Proving the ground-state spin of a linear bridge between formally e_g¹ and e_g² ions as the crystal field varies

The cluster has five orbitals and five electrons, with model parameters in eV:
- ion A: orbitals z² and x²−y² at ε = −1; U = 8, J = 1
- ligand L: orbital z at ε = 0; no interaction
- ion B: orbitals z² and x²−y² at ε = −10.5, with z² raised by 1; U = 8, J = 1
Each atom has Σ εᵢnᵢ + U Σ nᵢ↑nᵢ↓, plus Kanamori's (U − 5J/2)nᵢnⱼ − 2J Sᵢ·Sⱼ + J(c†ᵢ↑c†ᵢ↓cⱼ↓cⱼ↑ + h.c.) for each pair of its orbitals. The hopping −t Σσ (c†ᵢσ cⱼσ + h.c.) has t = 1.5 for A(z²)–L(z) and B(z²)–L(z).

Let H(λ) be this Hamiltonian with λ eV added to the levels of A(x²−y²) and B(x²−y²). E(S) is the finite model's lowest energy with five electrons and total spin S. Which spin is lowest at each point of 0 ≤ λ ≤ 1?

Lower bounds are rounded down (after a tiny safety margin that can shift even round values), intervals where the spin is proved are rounded inwards, and those that contain a crossing outwards. Percentages come from the printed intervals.

Values on a grid prove nothing in between, but each E is a minimum of functions linear in λ, and so is concave. It therefore lies above the chord through any two lower bounds, between their points, and below the straight line ⟨H(λ)⟩ of any one trial state, whose slope is that state's occupation of the raised orbitals. The lower bounds below come from verified Cholesky factorizations (the numbers of multiplets are 75 for S = 1/2 and 24 for S = 3/2; 0.09 s in all), and the lines from the lowest state at each point, rounded upwards.

λ | E(1/2) ≥ | line above E(1/2) | E(3/2) ≥ | line above E(3/2) | other spins ≥
0 | −17.2896 | −17.2895 + 2.0001λ | −17.3207 | −17.3206 + 2.0001λ | −12.0001
0.4 | −16.4896 | −17.2895 + 2.0001λ | −16.5207 | −17.3206 + 2.0001λ | −11.2001
0.45 | −16.4101 | −16.8608 + 1.0019λ | −16.4207 | −17.3206 + 2.0001λ | −11.1001
0.5 | −16.3600 | −16.8608 + 1.0018λ | −16.3207 | −17.3206 + 2.0001λ | −11.0001
1 | −15.8592 | −16.8605 + 1.0014λ | −15.7258 | −16.7265 + 1.0008λ | −10.0001

Between λ = 0.45 and 0.5, the chord under E(1/2) minus the line −17.3206 + 2.0001λ above E(3/2) goes from 0.010455 to −0.03945, which gives S = 3/2 from 0.45 up to 0.46047. Between λ = 0.5 and 0.45, the chord under E(3/2) minus the line −16.8608 + 1.0018λ above E(1/2) goes from 0.0392 to −0.01071, which gives S = 1/2 from 0.5 down to 0.46073. The points were chosen one at a time, each near the middle of a long stretch that was still open. Using every interval's chords and the lines from its two ends, they decide this much:

point added | proved | share of the range left open
0 and 1 | S = 3/2 on (0, 0.05); S = 1/2 on (0.78, 1) | 73%
0.5 | S = 3/2 on (0, 0.22); S = 1/2 on (0.47, 1) | 25%
0.4 | S = 3/2 on (0, 0.443); S = 1/2 on (0.461, 1) | 1.8%
0.45 | S = 3/2 on (0, 0.46047); S = 1/2 on (0.46073, 1) | 0.026%

The quartet and the doublet cross somewhere in 0.46047 ≤ λ ≤ 0.46073. At λ = 0.45 their lines' slopes are 2.0001 and 1.0019, so raising λ favours the doublet.